An exciton in a dielectric quantum well

Both carriers lie in the midplane of a slab of width L = 4, with 3/2 times its surroundings' permittivity, so v = 1/r + 2Σ 0.2ⁿ/√(r² + 16n²) over n ≥ 1. In excitonic units the relative motion in the continuum plane has H = −½∇² + V, with V = −v. Enclose E, the lowest level with angular momentum m = 3.

Bounds are rounded outwards (lower ones down, upper ones up), and coefficients so as to lower each tangent and raise the parabola. Gaps and percentages come from the printed numbers.

On radial functions, with measure r dr, H = −½(d²/dr² + (1/r)d/dr) + 4.5/r² + V. Near 0, v ≈ 1/r + 0.1116, and far out v ≈ 1.5/r − 7.5/r³. Since V ≥ −1.5/r, the Coulomb level with no nodes, n = 7/2, gives E ≥ −1.5²/(2·3.5²) = −9/98. V is convex in 1/r, so it lies above its tangent at r = 9, −0.0105 − 1.343/r. Hence E ≥ −0.0105 − 1.343²/(2·3.5²) ≥ −0.0842. V is concave in r², so it lies below the parabola −0.1797 + 0.0004034r² that touches at r = 12. Its frequency is ω = √0.0008068, so E ≤ −0.1797 + 4ω ≤ −0.066.

The positive function ψ = r³ (r + 2.8)^(0.336) exp(−(71/175)r) has
  Hψ/ψ = V − 5041/61250 + 1/r + 0.55632/(r + 2.8) + 0.111552/(r + 2.8)².
Interval arithmetic shows that this exceeds −0.0833 everywhere, so by Barta's theorem E does too.
Some values, each from the unrounded v:
r | r·v | V | tangent | parabola | Hψ/ψ
0.3 | 1.03 | −3.44 | −4.49 | −0.180 | −0.00252
1 | 1.11 | −1.11 | −1.35 | −0.179 | −0.0367
3 | 1.27 | −0.424 | −0.458 | −0.176 | −0.0740
5 | 1.36 | −0.272 | −0.279 | −0.170 | −0.0816
8 | 1.42 | −0.178 | −0.178 | −0.154 | −0.0830
10 | 1.45 | −0.145 | −0.145 | −0.139 | −0.0828
20 | 1.48 | −0.0742 | −0.0777 | −0.0183 | −0.0819
30 | 1.49 | −0.0497 | −0.0553 | 0.183 | −0.0816
50 | 1.50 | −0.0299 | −0.0374 | 0.829 | −0.0817

Temple's E ≥ ⟨H⟩ − variance/(ρ − ⟨H⟩) needs a floor ρ under all but one level of m = 3. The tangent at r = 14, with n = 9/2, gives −0.0038 − 1.417²/(2·4.5²) ≥ −0.0534. That is used as ρ. The trial φ = r³ (1 + (23/140)r)exp(−0.45r) has Hφ = r³ (47/700 − (1863/112000)r)exp(−0.45r) + (V + 1/r)φ, so ⟨H⟩ ≈ 0.074604 − 0.157028 = −0.082424, the first term being kinetic, with variance 1.38e-6. Subtracting 1.38e-6/0.0290 gives E ≥ −0.08248.

Lehmann's and Ritz's bounds from r³ (1 + (α − 2/7)r)exp(−αr), with a geometric sequence of α chosen afresh in each row. The moments (uncertified) are Ritz's, and the variance is that of the mixture with the highest Temple bound. Gaps are relative to the binding at the best upper bound.
functions | first α | ratio | ⟨r⟩ | ⟨v⟩ | variance | lower | upper | gap/binding | seconds, given the α
1 | 0.45 | – | 10.2 | 0.157 | 1.4e-6 | −0.082472 | −0.082423 | 5.9e-4 | 0.004
2 | 0.39 | 1.2 | 10.5 | 0.154 | 8.9e-8 | −0.0824650 | −0.0824631 | 2.3e-5 | 0.005
3 | 0.39 | 1.2 | 10.5 | 0.154 | 3.1e-8 | −0.0824646 | −0.0824634 | 1.5e-5 | 0.006
5 | 0.4 | 1.2 | 10.5 | 0.154 | 3.1e-9 | −0.082463655 | −0.082463625 | 3.6e-7 | 0.008

So −0.082463655 ≤ E ≤ −0.082463625. Half of the variance comes from r < 15 with one function, and from r < 23 with 5. Relative to the binding energy, the earlier lower bounds fall short of the best upper one by 11% (Coulomb), 2.1% (tangent) and 1.0% (Barta).

Some low levels:
m, level | tangent | parabola | lower | upper
0, 1 | −2.116 | −0.608 | −2.110432 | −2.110431
1, 1 | −0.3213 | −0.2083 | −0.314157 | −0.314156
0, 2 | −0.3213 | −0.1094 | −0.309628 | −0.309627
2, 1 | −0.1478 | −0.1094 | −0.143240 | −0.143239
1, 2 | −0.1478 | −0.066 | −0.135870 | −0.135869
0, 3 | −0.1478 | −0.0436 | −0.133295 | −0.133294
So 2p lies at least 0.00452 below 2s, with which 1/r makes it degenerate. The first two s levels' upper bounds give binding energies in the ratio 6.8, against 9 for 1/r.